Consistent marginals for a spin-½ chain with XIZ, XXZ and XZX terms

Each site n ∈ ℤ has a spin ½, with Pauli matrices Xₙ, Yₙ, Zₙ, and

H = Σₙ [XₙZₙ₊₂ − 2 XₙXₙ₊₁Zₙ₊₂ − 0.75 XₙZₙ₊₁Xₙ₊₂].

Bound the ground-state energy per site, e, by requiring a cluster's density matrix to look translation invariant.

Gaps and percentages come from the printed, rounded numbers, unless stated otherwise.

On sites 1, 2, 3, sharing each term equally among its copies gives

K = X₁Z₃ − 2 X₁X₂Z₃ − (3/4) X₁Z₂X₃,

whose translates add up to H. The lowest of the 8 levels of K is −3.25. So e ≥ −3.25 (bounds are verified and rounded outwards). Averaged over translations, the true state has the same reduced density matrix (marginal) on sites 1, 2 and on 2, 3, and minimizing ⟨K⟩ under that condition raises the bound to −2.917. To see what matters, each row below requires one more operator to have the same mean on all its copies in the cluster. Each was picked for its gain and simplicity, from up to 13 tried at that step.

operator | copies' means in the previous optimal density matrix | e ≥ | part of the full gain so far
Xₙ | 0.00, −0.80, 0.00 | −2.927 | 97%
Zₙ | 0.00, 0.11, 0.11 | −2.920 | 99%

The multipliers of these conditions add terms that cancel between translates. Rounded, they give the certificate

K′ = X₁Z₃ − 2 X₁X₂Z₃ − 0.75 X₁Z₂X₃ + 0.05 X₁ − 0.7 X₂ + 0.65 X₃ − 0.15 Z₁ + 0.1 Z₂ + 0.05 Z₃.

The lowest of the 8 levels of K′ is −2.9203. So e ≥ −2.921. The last row's −2.920 uses the multipliers before rounding, and the full −2.917 uses all the conditions, in separate certificates.

On sites 1…4, equal shares give −2.500, and equal marginals on 1, 2, 3 and on 2, 3, 4 give −2.075.

operator | copies' means in the previous optimal density matrix | e ≥ | part of the full gain so far | lost if only this row is dropped (from unrounded values)
Xₙ | 0.00, −0.89, −0.40, 0.00 | −2.387 | 27% | 10%
YₙYₙ₊₁ | 0.00, 0.69, 0.36 | −2.334 | 39% | 38%
XₙZₙ₊₁Xₙ₊₂ | 0.38, 0.59 | −2.263 | 56% | 14%
Zₙ | 0.12, 0.002, 0.38, 0.45 | −2.184 | 74% | 16%
ZₙZₙ₊₁Zₙ₊₂ | −0.34, −0.05 | −2.160 | 80% | 6%
XₙXₙ₊₁ | 0.23, 0.18, 0.27 | −2.143 | 84% | 4%

Rounded, the multipliers of these conditions give

K″ = 0.5 X₁Z₃ + 0.5 X₂Z₄ − X₁X₂Z₃ − X₂X₃Z₄ − 0.8 X₁Z₂X₃ + 0.05 X₂Z₃X₄ + 0.1 X₁ − 0.05 X₂ − 0.25 X₃ + 0.2 X₄ − 0.35 Y₁Y₂ + 0.6 Y₂Y₃ − 0.25 Y₃Y₄ + 0.05 Z₁ − 0.2 Z₂ − 0.2 Z₃ + 0.35 Z₄ − 0.25 Z₁Z₂Z₃ + 0.25 Z₂Z₃Z₄ + 0.3 X₁X₂ − 0.45 X₂X₃ + 0.15 X₃X₄.

The lowest of the 16 levels of K″ is −2.1668. So e ≥ −2.167. The last row's −2.143 uses the multipliers before rounding, and the full −2.075 uses all the conditions, in separate certificates.

Matrix-product states of bond dimension χ give e ≤ −1.744 (χ = 2), −1.827 (χ = 4) and −1.831 (χ = 8 to 32). The best product state found has −1.537, so the correlation energy is about 0.294. The table's three lower bounds impose no condition, equal means for the terms of H, and equal marginals. The gap from the third to −1.831 is given relative to the correlation energy.

cluster | states | no condition | terms of H | marginals | gap | time
1, 2, 3 | 8 | −3.25 | −3.25 | −2.917 | 369% | 0.01 s
1…4 | 16 | −2.500 | −2.299 | −2.075 | 83% | 0.02 s
1…5 | 32 | −2.119 | −2.078 | −1.935 | 35% | 0.03 s
1…6 | 64 | −2.151 | −2.029 | −1.929 | 33% | 0.1 s
1…7 | 128 | −2.083 | −1.967 | −1.855 | 8.2% | 3 s

Hence −1.855 ≤ e ≤ −1.831. The lower bound comes from the marginals on sites 1…7, by a separate certificate that is not printed. On sites 1…7, operators outside H close 82% of the gap left at −1.967.

uncertified mean | optimum on 3 spins | on 7 | trial state
XₙZₙ₊₂ | −0.308 | −0.453 | −0.464
XₙXₙ₊₁Zₙ₊₂ | 0.949 | 0.499 | 0.487
XₙZₙ₊₁Xₙ₊₂ | 0.949 | 0.538 | 0.524
Xₙ | −0.308 | −0.648 | −0.698
Zₙ | 0.051 | 0.378 | 0.441

The optimum has entropy under 0.01 bits on sites 1, 2, 3 but 0.93 on 1, 2, a drop that no translation-invariant state can have. On 1…7 the drop is 0.19 bits.

With coefficient g on O = XₙZₙ₊₁Xₙ₊₂, equal marginals within sites 1…6 and freshly optimized trial states with χ ≤ 16 give:

g | e ≥ | e ≤ | product state | gap | ⟨O⟩ at the optimum | in the trial state
−0.375 | −1.704 | −1.650 | −1.393 | 21% | 0.564 | 0.430
−0.75 | −1.929 | −1.831 | −1.537 | 33% | 0.629 | 0.524
−1.125 | −2.174 | −2.040 | −1.680 | 37% | 0.676 | 0.588
−1.5 | −2.435 | −2.271 | −1.824 | 37% | 0.718 | 0.643
−2.25 | −3.002 | −2.793 | −2.112 | 31% | 0.792 | 0.749